Onsager's bound for 45 line charges in a round harmonic trap

45 classical line charges (or point vortices) move in a plane: 8 of kind A (charge q = 1, stiffness s = 1), 12 of kind B (charge q = 1, stiffness s = 3) and 25 of kind C (charge q = 2, stiffness s = 6). A pair at distance r has the energy −qq′ ln r, and the trap gives each particle qsρ²/2, where ρ is its distance from the centre. Enclose the lowest energy E₀.

Bounds are rounded outwards (lower ones down, upper ones up). Percentage gaps come from the printed bounds.

Onsager's idea is to smear each charge over a disc of radius a. By Newton's theorem that can only lower the repulsions, and it adds the self-energy q²(1/8 − ½ ln a). The result is a charged fluid, whose energy is convex in its density, so it can't lie below the fluid's equilibrium.

The fluid. A layer that encloses the charge y balances at ρ² = y/s, and adds (y/2)(1 − ln(y/s)) per unit charge, whose integral is y²(3/8 − ¼ ln(y/s)). Stiffer kinds lie inside, with empty gaps between them.
kind | y | ρ | energy
C | 0 to 50 | 0 to 2.887 | −387.66
B | 50 to 62 | 4.082 to 4.546 | −648.03
A | 62 to 70 | 7.874 to 8.367 | −842.23
The total is −1877.92.

Smearing also raises a particle's trap energy by (1/4)qsa². The two costs are least at a² = q/s, when the disc has the fluid's density, and then total q²(3/8 − ½ ln a). The table uses the unrounded a.
kind | a | cost each | cost in all
A | 1 | 0.375 | 3.00
B | 0.5774 | 0.64965 | 7.80
C | 0.5774 | 2.59861 | 64.97
Subtracting 75.77 gives E₀ ≥ −1953.69.

The best of 300 numerical descents gives −1953.69 ≤ E₀ ≤ −1947.45. Its particles lie at these ρ:
kind | fluid | crystal | 2a | median distance to the nearest particle of any kind
A | 7.87–8.37 | 8 at 8.09 | 2.00 | 3.88
B | 4.08–4.55 | 12 at 4.30 | 1.15 | 1.94
C | 0.00–2.89 | 3 at 0.60, 8 at 1.38–1.56, 14 at 2.36–2.46 | 1.15 | 0.99

Overlapping discs account for 1.5% of the gap (uncertified, from unrounded values): 40 CC pairs within 1.15, the closest at 0.96. The rest is the smeared crystal's energy above the fluid's. Relative to Σq² = 120, the gap is 5.2%. Other shapes, each at its best size, do no better:
smearing | lower bound | gap
hollow rings | −1959.5 | 10%
Gaussian clouds | −1956.01 | 7.1%
discs of one radius, 0.591 | −1954.52 | 5.9%